A two-electron CdSe quantum dot in a magnetic field

Two electrons move in a continuous plane with ħω₀ = 3 meV of parabolic confinement and a perpendicular field of 4 T. CdSe is modelled by one band with m* = 0.13, dielectric constant 9.5 and |g*| = 0.7, taking 1 hartree = 27211.4 meV and μ_B = 0.057884 meV/T as exact. Is the ground state a singlet or a triplet?

Bounds on ε, on energies and on the fields at which levels change order are rounded outwards (lower ones down, upper ones up). Percentages come from the printed bounds.

In meV, ½ħω_c = 0.057884 × 4/0.13 = 1.78105, ħω = √(3² + 1.78105²) = 3.48886, and the effective hartree is 27211.4 × 0.13/9.5² = 39.1965. So the relative motion is p² + r²/4 + λ/r with λ = √(39.1965/3.48886) = 3.35183. If λ/r raises its lowest level of angular momentum m by ε, the energy is 3.48886(2 + m + ε) − 1.78105m, less 0.7 × 0.057884 × 4 = 0.16208 for the triplets of odd m. Only m ≥ 0 can win.

In the free state, Bazley gives ε ≥ min(λ/⟨r⟩, 2), and first order ε ≤ λ⟨r⟩/(2m + 1). The tangent 1/r ≥ 3/2a − r²/2a³ leaves an oscillator.
m | ⟨r⟩ | Bazley | a | tangent | first order
0 | √(π/2) | 2.000 | 2.1 | 2.3942 + 1(√0.2761 − 1), so 1.919 | 4.201
1 | (3/2)√(π/2) | 1.782 | 2.4 | 2.0949 + 2(√0.5151 − 1), so 1.530 | 2.101
2 | (15/8)√(π/2) | 1.426 | 2.7 | 1.8621 + 3(√0.6594 − 1), so 1.298 | 1.576

Now let f be that state times n powers of r. Rayleigh–Ritz gives upper bounds, and the inner projection λ/r ≥ λ|g⟩⟨g|r|g⟩⁻¹⟨g|, on the functions g = (free Hamiltonian − energy)f, gives lower ones.
m | at λ = 0 | simple bounds | n = 8
0 | 6.978 | [13.955, 21.635] | [15.73706, 15.73707]
1 | 8.523 | [14.740, 15.854] | [14.86038, 14.86039]
2 | 10.393 | [15.368, 15.892] | [15.50685, 15.50686]
The tangent at a = 3 puts m = 3 above 15.930 even with the Zeeman term, and rises by about 1.2 for each further m. So the ground state is the m = 1 triplet, with the m = 2 singlet 0.64646 to 0.64648 meV higher. Of the listed m, the simple bounds would leave m = 0, 1 and 2 open.

The first five m have these energies at other fields, where a higher m may lie lower.
B (T) | ħω | λ | m = 0 | m = 1 | m = 2 | m = 3 | m = 4
0 | √(9 + 0²) = 3.000 | 3.615 | [13.949, 13.950] | [14.821, 14.822] | [16.717, 16.718] | [19.048, 19.049] | [21.595, 21.596]
1 | √(9 + 0.4453²) = 3.033 | 3.595 | [14.071, 14.072] | [14.470, 14.471] | [15.986, 15.987] | [17.860, 17.861] | [20.031, 20.032]
2 | √(9 + 0.8905²) = 3.129 | 3.539 | [14.427, 14.428] | [14.378, 14.379] | [15.561, 15.562] | [17.033, 17.034] | [18.888, 18.889]
6 | √(9 + 2.672²) = 4.017 | 3.124 | [17.622, 17.623] | [15.992, 15.993] | [16.237, 16.238] | [16.541, 16.542] | [17.594, 17.595]
8 | √(9 + 3.562²) = 4.657 | 2.901 | [19.851, 19.852] | [17.528, 17.529] | [17.464, 17.465] | [17.365, 17.366] | [18.201, 18.202]
12 | √(9 + 5.343²) = 6.128 | 2.529 | [24.802, 24.803] | [21.214, 21.215] | [20.713, 20.714] | [19.989, 19.990] | [20.581, 20.582]

These selected pairs of levels provably change order:
m | n | between (T) | width/upper end | time
0 and 1 | 2 | 1.15 and 5.88 | 80% | 0.40 s
0 and 1 | 3 | 1.882 and 1.898 | 0.84% | 0.23 s
0 and 1 | 4 | 1.88886 and 1.88892 | 0.0032% | 0.21 s
0 and 1 | 6 | 1.88888 and 1.88889 | 0.00053% | 0.21 s
1 and 3 | 8 | 7.49972 and 7.49973 | 0.00013% | 0.27 s
1 and 2 | 8 | 7.54335 and 7.54336 | 0.00013% | 0.27 s